Diffusion coefficient of a lattice gas whose particles have two internal states

Each site of an infinite chain is empty (0) or holds one particle, in state X or Y. Strings of adjacent sites change at these rates, which add where two rules make the same change:
X0 ⇌ 0X: 4 both ways
Y0 ⇌ 0Y: 1 both ways
X ⇌ Y: 1/2 forward, 1 back
XY ⇌ YY: 1 forward, 2 back
YX ⇌ YY: 1 forward, 2 back
In equilibrium the sites are independent, and 0, X, Y have probabilities 1/2, 1/3, 1/6. Particles are conserved, so there is no gap: if nothing else is conserved, hydrodynamics predicts that a wave of small wave number k relaxes at the rate Dk². Bound the Green–Kubo coefficient D.

Bounds are rounded outwards (lower ones down, upper ones up). Percentages come from the printed bounds, and the one after “at least” is rounded down.

The density is 1/2, and the particle number's variance per site is χ = 1/4. By the Varadhan–Spohn formula, Dχ is the infimum of ΣPc(d + δG)². The sum is over the forward moves, of probability P, rate c and particle displacement d, and δG is the change in any weighted count G of local patterns. G = 0 gives Dχ ≤ (1/6)(4) + (1/12) = 3/4, so D ≤ 3.

Upper bounds. Let N count a pattern, with * for any site. Scaling one count optimally removes b²/A, where b = ΣPc·d·δG and A = ΣPc·δG². For G = N(XY) − N(YX), the flux Pc splits by (d, δG), apart from (0, 0), as (0, −1): 5/72, (0, 1): 5/72, (1, −2): 1/108, (1, −1): 1/27, (1, 0): 1/2, (1, 1): 5/27, (1, 2): 1/54. The distinct gains from a pattern of up to 3 sites that contains no 0, alone or less its mirror image:
G | b | A | D ≤
N(XY) | 1/12 | 1/4 | 2.889
N(XXY) | 1/36 | 22/243 | 2.966
N(XYY) | 1/72 | 83/972 | 2.991
N(XY) − N(YX) | 1/6 | 17/36 | 2.765
N(XXY) − N(YXX) | 1/18 | 53/324 | 2.925
N(XYY) − N(YYX) | 1/36 | 167/1296 | 2.977
Together, N(XY) − N(YX), N(X*Y) − N(Y*X) and N(XYY) − N(YYX) have A = [[612,−288,114], [−288,756,72], [114,72,167]]/1296 and b = (1/6, 0, 1/36). The weights −A⁻¹b = (−0.488, −0.206, 0.206) remove b·A⁻¹b, and give D ≤ 2.698.

Lower bounds. Take other reversible rates a, of either sign, on the same moves, such that forward minus backward rates in a window equal h(window less its last site) − h(window less its first). Then ΣPa·δG = 0 for every G, and Cauchy–Schwarz gives Dχ ≥ (ΣPad)²/Σ(Pa²/c).
With each rule padded to 2 sites (an odd extra site goes on the right), take a = 7 for X0→0X (c = 4), 5 for Y0→0Y (c = 1), 2 for XY→YY (c = 3/2), −2 for YX→YY (c = 1), and otherwise 0. Here c counts only the rules as padded. Then h = 7[X] + 5[Y], where brackets test a pattern. So Dχ ≥ (19/12)²/(971/216), and D ≥ 2.230.
With each rule padded to 3 sites (an odd extra site goes on the right), take a = 8 for X00→0X0 (c = 4), 8 for X0X→0XX (c = 4), 8 for X0Y→0XY (c = 4), 4 for Y00→0Y0 (c = 1), 4 for Y0X→0YX (c = 1), 4 for Y0Y→0YY (c = 1), 1 for 0XX→0YX (c = 1/2), 1 for 0XY→0YY (c = 1/2), −1 for XX0→XY0 (c = 1/2), −2 for YX0→YY0 (c = 3/2), −1 for YXX→YYX (c = 3/2), −1 for YXY→YYY (c = 3/2), 1 for XY0→YY0 (c = 1), 1 for XYX→YYX (c = 1), 1 for XYY→YYY (c = 1), and otherwise 0. Here c counts only the rules as padded. Then h = 8[X*] − [XX] − [XY] + 4[Y*] + 2[YX] + 2[YY]. So Dχ ≥ (5/3)²/(239/54), and D ≥ 600/239.

Optimizing over all patterns, or all such rates, within a window:
sites | independent choices of a | D ≥ | D ≤ | seconds
2 | 2 | 2.230 | 2.765 | <0.01
3 | 4 | 2.5108 | 2.698 | 0.01
4 | 15 | 2.571 | 2.678 | 0.09
5 | 41 | 2.628 | 2.673 | 0.9
6 | 128 | 2.643 | – | 1

So 2.643 ≤ D ≤ 2.673, a width of 1.1% of the upper bound. The uncorrelated estimate G = 0 is too high by at least 12%. With the same rates at other densities (a on 5 sites, G on 4):
density | bound from G = 0 | D ≥ | D ≤
1/10 | 3.000 | 2.899 | 2.922
1/4 | 3.000 | 2.778 | 2.819
3/4 | 3.000 | 2.520 | 2.567
9/10 | 3.000 | 2.468 | 2.512